Contact wells on a line

(a) A particle on the line has H = −d²/dx² − Σgᵢδ(x − xᵢ) (ħ²/2m = 1), with g = (1/2, 1/2, 3/2) at the points 0, 2, 3. Enclose the lowest energy E₀.
(b) As in (a), with g = (1/2, 1, 3/2).
(c) As in (a), with g = (1/2, 3/2, 3/2).

Bounds are rounded outwards (lower ones down, upper ones up). Gaps and percentages come from the rounded numbers as printed.

(a) At fixed values v on the wells, the least ∫(ψ′² + κ²ψ²) is κv·Mv. A stretch of length L adds coth κL to M's diagonal at both ends and −1/sinh κL between them, and a half-line adds 1. So E₀ ≥ −κ² exactly when κM − diag g ≥ 0, and as no off-diagonal entry is positive it is enough that κ(Mv)ᵢ ≥ gᵢvᵢ for one positive v. Rational e^κ makes M rational.

κ = ln 3 gives (coth, 1/sinh) = (5/4, 3/4) for L = 1 and (41/40, 9/40) for L = 2. With v = (1, 1, 1),
  (9/5) ln 3 ≥ 1/2, as (Mv)₁ = 81/40 − 9/40 = 9/5
  (13/10) ln 3 ≥ 1/2, as (Mv)₂ = −9/40 + 91/40 − 3/4 = 13/10
  (3/2) ln 3 ≥ 3/2, as (Mv)₃ = −3/4 + 9/4 = 3/2
so E₀ ≥ −ln²3 > −1.207.

κ = ln(7/3) gives (coth, 1/sinh) = (29/20, 21/20) for L = 1 and (1241/1160, 441/1160) for L = 2. With v = (1, 3, 5),
  (539/580) ln(7/3) ≥ 1/2, as (Mv)₁ = 2401/1160 − 1323/1160 = 539/580
  (1119/580) ln(7/3) ≥ 3/2, as (Mv)₂ = −441/1160 + 8769/1160 − 21/4 = 1119/580
  (91/10) ln(7/3) ≥ 15/2, as (Mv)₃ = −63/20 + 49/4 = 91/10
so E₀ ≥ −ln²(7/3) > −0.718.

κ = ln(9/4) gives (coth, 1/sinh) = (97/65, 72/65) for L = 1 and (6817/6305, 2592/6305) for L = 2. Then v = (1, 3, 5) has Mv = (5346/6305, 11166/6305, 594/65), and κv·Mv = (5346/6305 + 33498/6305 + 594/13) ln(9/4) < 1/2 + 9/2 + 75/2 = Σgv². So E₀ ≤ −ln²(9/4) < −0.657.

So −0.718 ≤ E₀ ≤ −0.657, a gap of 9.1% of |E₀|. Numerically (uncertified) E₀ ≈ −0.6709. On the same scale the lower bounds −1.207 and −0.718 miss it by 80% and 7.0%, and the upper by 2.1%.

(b) κ = ln 3 gives (coth, 1/sinh) = (5/4, 3/4) for L = 1 and (41/40, 9/40) for L = 2. With v = (1, 1, 1),
  (9/5) ln 3 ≥ 1/2, as (Mv)₁ = 81/40 − 9/40 = 9/5
  (13/10) ln 3 ≥ 1, as (Mv)₂ = −9/40 + 91/40 − 3/4 = 13/10
  (3/2) ln 3 ≥ 3/2, as (Mv)₃ = −3/4 + 9/4 = 3/2
so E₀ ≥ −ln²3 > −1.207.

κ = ln(5/2) gives (coth, 1/sinh) = (29/21, 20/21) for L = 1 and (641/609, 200/609) for L = 2. With v = (2, 7, 9),
  (1100/609) ln(5/2) ≥ 1, as (Mv)₁ = 2500/609 − 200/87 = 1100/609
  (4754/609) ln(5/2) ≥ 7, as (Mv)₂ = −400/609 + 494/29 − 60/7 = 4754/609
  (310/21) ln(5/2) ≥ 27/2, as (Mv)₃ = −20/3 + 150/7 = 310/21
so E₀ ≥ −ln²(5/2) > −0.840.

κ = ln(7/3) gives (coth, 1/sinh) = (29/20, 21/20) for L = 1 and (1241/1160, 441/1160) for L = 2. Then v = (0, 1, 1) has Mv = (−441/1160, 341/232, 7/5), and κv·Mv = (341/232 + 7/5) ln(7/3) < 1 + 3/2 = Σgv². So E₀ ≤ −ln²(7/3) < −0.717.

So −0.840 ≤ E₀ ≤ −0.717, a gap of 15% of |E₀|. Numerically (uncertified) E₀ ≈ −0.8220. On the same scale the lower bounds −1.207 and −0.840 miss it by 47% and 2.2%, and the upper by 13%.

(c) κ = ln(7/2) gives (coth, 1/sinh) = (53/45, 28/45) for L = 1 and (2417/2385, 392/2385) for L = 2. With v = (1, 1, 1),
  (98/53) ln(7/2) ≥ 1/2, as (Mv)₁ = 4802/2385 − 392/2385 = 98/53
  (670/477) ln(7/2) ≥ 3/2, as (Mv)₂ = −392/2385 + 1742/795 − 28/45 = 670/477
  (14/9) ln(7/2) ≥ 3/2, as (Mv)₃ = −28/45 + 98/45 = 14/9
so E₀ ≥ −ln²(7/2) > −1.570.

κ = ln 3 gives (coth, 1/sinh) = (5/4, 3/4) for L = 1 and (41/40, 9/40) for L = 2. With v = (1, 2, 2),
  (63/40) ln 3 ≥ 1/2, as (Mv)₁ = 81/40 − 9/20 = 63/40
  (113/40) ln 3 ≥ 3, as (Mv)₂ = −9/40 + 91/20 − 3/2 = 113/40
  3 ln 3 ≥ 3, as (Mv)₃ = −3/2 + 9/2 = 3
so E₀ ≥ −ln²3 > −1.207.

κ = ln(11/4) gives (coth, 1/sinh) = (137/105, 88/105) for L = 1 and (14897/14385, 3872/14385) for L = 2. Then v = (1, 3, 3) has Mv = (17666/14385, 60958/14385, 22/5), and κv·Mv = (17666/14385 + 60958/4795 + 66/5) ln(11/4) < 1/2 + 27/2 + 27/2 = Σgv². So E₀ ≤ −ln²(11/4) < −1.023.

So −1.207 ≤ E₀ ≤ −1.023, a gap of 18% of |E₀|. Numerically (uncertified) E₀ ≈ −1.0471. On the same scale the lower bounds −1.570 and −1.207 miss it by 50% and 15%, and the upper by 2.3%.